The spectral gap from a supersymmetric partner

(a) On the line let W = x³ − x|x| + x/2 and H₋ = −d²/dx² + W² − W′. Its gap Δ is the slowest relaxation rate of the diffusion dX = −2W(X)dt + √2·dB. Bound Δ.
(b) As in (a), with W = x³ − x|x| + 3x/2.
(c) As in (a), with W = x³ − x|x| + 3x.

Bounds are rounded outwards (lower ones down, upper ones up). Percentages come from the rounded numbers as printed.

(a) With Q = d/dx + W, H₋ = Q†Q annihilates the normalizable exp(−∫W). QQ† has the same spectrum without that zero, so Δ is the lowest level of H = QQ† = −d²/dx² + V, with V = W² + W′. V and its ground state are even, so only x > 0 is written. For x > 0, V = x⁶ − 2x⁵ + 2x⁴ − x³ + 13x²/4 − 2x + 1/2.

As H = H₋ + 2W′ and
  2W′ − 1/3 = 6x² − 4x + 2/3 = 6(x − 1/3)² ≥ 0
the Bakry–Émery bound is Δ ≥ 1/3 > 0.33.

For real w(x), integrating ‖ψ′ + wψ‖² by parts gives H = A†A + U, with A = d/dx + w and U = V + w′ − w² (w(0) = 0 leaves no boundary term). As A†A ≥ 0, Δ ≥ inf U, and a number lies under U if the difference can be written with no negative term.

With w = ax, U = x⁶ − 2x⁵ + 2x⁴ − x³ + (13/4 − a²)x² − 2x + a + 1/2, and inf U is largest near a = 1.24. For w = 4x/3,
  w′ = 4/3 and w² = 16x²/9
  U = x⁶ − 2x⁵ + 2x⁴ − x³ + 53x²/36 − 2x + 11/6
  U − 21/20 = (60/47)(x − 47/60)² + x²(x − 1/2)²[(x − 1/2)² + 1/2] + 55x²/6768 ≥ 0
so Δ ≥ 21/20 = 1.05.

No orthogonality is needed for an upper bound on the partner. The state ψ = e^(−a²x²/2) has ⟨xⁿ⁺²⟩/⟨xⁿ⟩ = (n + 1)/(2a²) and ⟨x⟩ = 1/(√π·a), and kinetic energy a²/2. So ⟨H⟩ = a²/2 + 15/(8a⁶) − 4/(√π·a⁵) + 3/(2a⁴) − 1/(√π·a³) + 13/(8a²) − 2/(√π·a) + 1/2, which has a minimum near a = 1.30, and a = 5/4 gives Δ ≤ 25/32 + 1536/3125 − 4096/(3125√π) + 384/625 − 64/(125√π) + 26/25 − 8/(5√π) + 1/2 < 1.50.

So 1.05 ≤ Δ ≤ 1.50, a gap of 31% of Δ itself. Numerically (uncertified) Δ ≈ 1.453. On the same scale the lower bounds 0.33 and 1.05 miss it by 77% and 28%, and the upper by 3.2%.

(b) For x > 0, V = x⁶ − 2x⁵ + 4x⁴ − 3x³ + 21x²/4 − 2x + 3/2.

As H = H₋ + 2W′ and
  2W′ − 7/3 = 6x² − 4x + 2/3 = 6(x − 1/3)² ≥ 0
the Bakry–Émery bound is Δ ≥ 7/3 > 2.333.

With w = ax, U = x⁶ − 2x⁵ + 4x⁴ − 3x³ + (21/4 − a²)x² − 2x + a + 3/2, and inf U is largest near a = 1.67. For w = 3x/2,
  w′ = 3/2 and w² = 9x²/4
  U = x⁶ − 2x⁵ + 4x⁴ − 3x³ + 3x² − 2x + 3
  U − 163/64 = x⁶ − 2x⁵ + 4x⁴ − 3x³ + 3x² − 2x + 29/64 = x⁴(x − 1)² + (x − 1/2)²(3x² + 5/4) + (x − 3/8)² ≥ 0
so Δ ≥ 163/64 > 2.546.

With w = bx² + ax, U = x⁶ − 2x⁵ + (4 − b²)x⁴ − (2ab + 3)x³ + (21/4 − a²)x² + (2b − 2)x + a + 3/2, and inf U is largest near a = 1.48 and b = 0.653. For w = 16x²/25 + 37x/25,
  w′ = 32x/25 + 37/25 and w² = 256x⁴/625 + 1184x³/625 + 1369x²/625
  U = x⁶ − 2x⁵ + 2244x⁴/625 − 3059x³/625 + 7649x²/2500 − 18x/25 + 149/50
  U − 73/25 = (x − 5/6)²[(31104/15625)(x − 5/24)² + x²(x − 1/2)² + 50333x³/78125 + 3131x²/62500] + 5251x⁵/234375 + 6923x⁴/562500 ≥ 0
so Δ ≥ 73/25 = 2.92.

The state ψ = e^(−a²x²/2) has ⟨xⁿ⁺²⟩/⟨xⁿ⟩ = (n + 1)/(2a²) and ⟨x⟩ = 1/(√π·a), and kinetic energy a²/2. So ⟨H⟩ = a²/2 + 15/(8a⁶) − 4/(√π·a⁵) + 3/a⁴ − 3/(√π·a³) + 21/(8a²) − 2/(√π·a) + 3/2, which has a minimum near a = 1.46, and a = 3/2 gives Δ ≤ 9/8 + 40/243 − 128/(243√π) + 16/27 − 8/(9√π) + 7/6 − 4/(3√π) + 3/2 < 2.998.

So 2.920 ≤ Δ ≤ 2.998, a gap of 2.6% of Δ itself. Numerically (uncertified) Δ ≈ 2.9697. On the same scale the lower bounds 2.333, 2.546 and 2.920 miss it by 21%, 14% and 1.7%, and the upper by 0.95%.

(c) For x > 0, V = x⁶ − 2x⁵ + 7x⁴ − 6x³ + 12x² − 2x + 3.

As H = H₋ + 2W′ and
  2W′ − 16/3 = 6x² − 4x + 2/3 = 6(x − 1/3)² ≥ 0
the Bakry–Émery bound is Δ ≥ 16/3 > 5.333.

With w = ax, U = x⁶ − 2x⁵ + 7x⁴ − 6x³ + (12 − a²)x² − 2x + a + 3, and inf U is largest near a = 2.83. For w = 11x/4,
  w′ = 11/4 and w² = 121x²/16
  U = x⁶ − 2x⁵ + 7x⁴ − 6x³ + 71x²/16 − 2x + 23/4
  U − 65/12 = 3(x − 1/3)² + x²(x − 1/2)²[(x − 1/2)² + 11/2] ≥ 0
so Δ ≥ 65/12 > 5.416.

With w = bx² + ax, U = x⁶ − 2x⁵ + (7 − b²)x⁴ − (2ab + 6)x³ + (12 − a²)x² + (2b − 2)x + a + 3, and inf U is largest near a = 2.71 and b = 0.570. For w = 14x²/25 + 271x/100,
  w′ = 28x/25 + 271/100 and w² = 196x⁴/625 + 1897x³/625 + 73441x²/10000
  U = x⁶ − 2x⁵ + 4179x⁴/625 − 5647x³/625 + 46559x²/10000 − 22x/25 + 571/100
  U − 1131/200 = (x − 2/3)²[x²(x − 1/3)² + (16731/3200)(x − 2/13)² + 9733x²/720000] + 157x³/21600 + 173x²/21600 ≥ 0
so Δ ≥ 1131/200 = 5.655.

The state ψ = e^(−a²x²/2) has ⟨xⁿ⁺²⟩/⟨xⁿ⟩ = (n + 1)/(2a²) and ⟨x⟩ = 1/(√π·a), and kinetic energy a²/2. So ⟨H⟩ = a²/2 + 15/(8a⁶) − 4/(√π·a⁵) + 21/(4a⁴) − 6/(√π·a³) + 6/a² − 2/(√π·a) + 3, which has a minimum near a = 1.78, and a = 7/4 gives Δ ≤ 49/32 + 7680/117649 − 4096/(16807√π) + 192/343 − 384/(343√π) + 96/49 − 8/(7√π) + 3 < 5.702.

So 5.655 ≤ Δ ≤ 5.702, a gap of 0.83% of Δ itself. Numerically (uncertified) Δ ≈ 5.6909. On the same scale the lower bounds 5.333, 5.416 and 5.655 miss it by 6.3%, 4.8% and 0.63%, and the upper by 0.20%.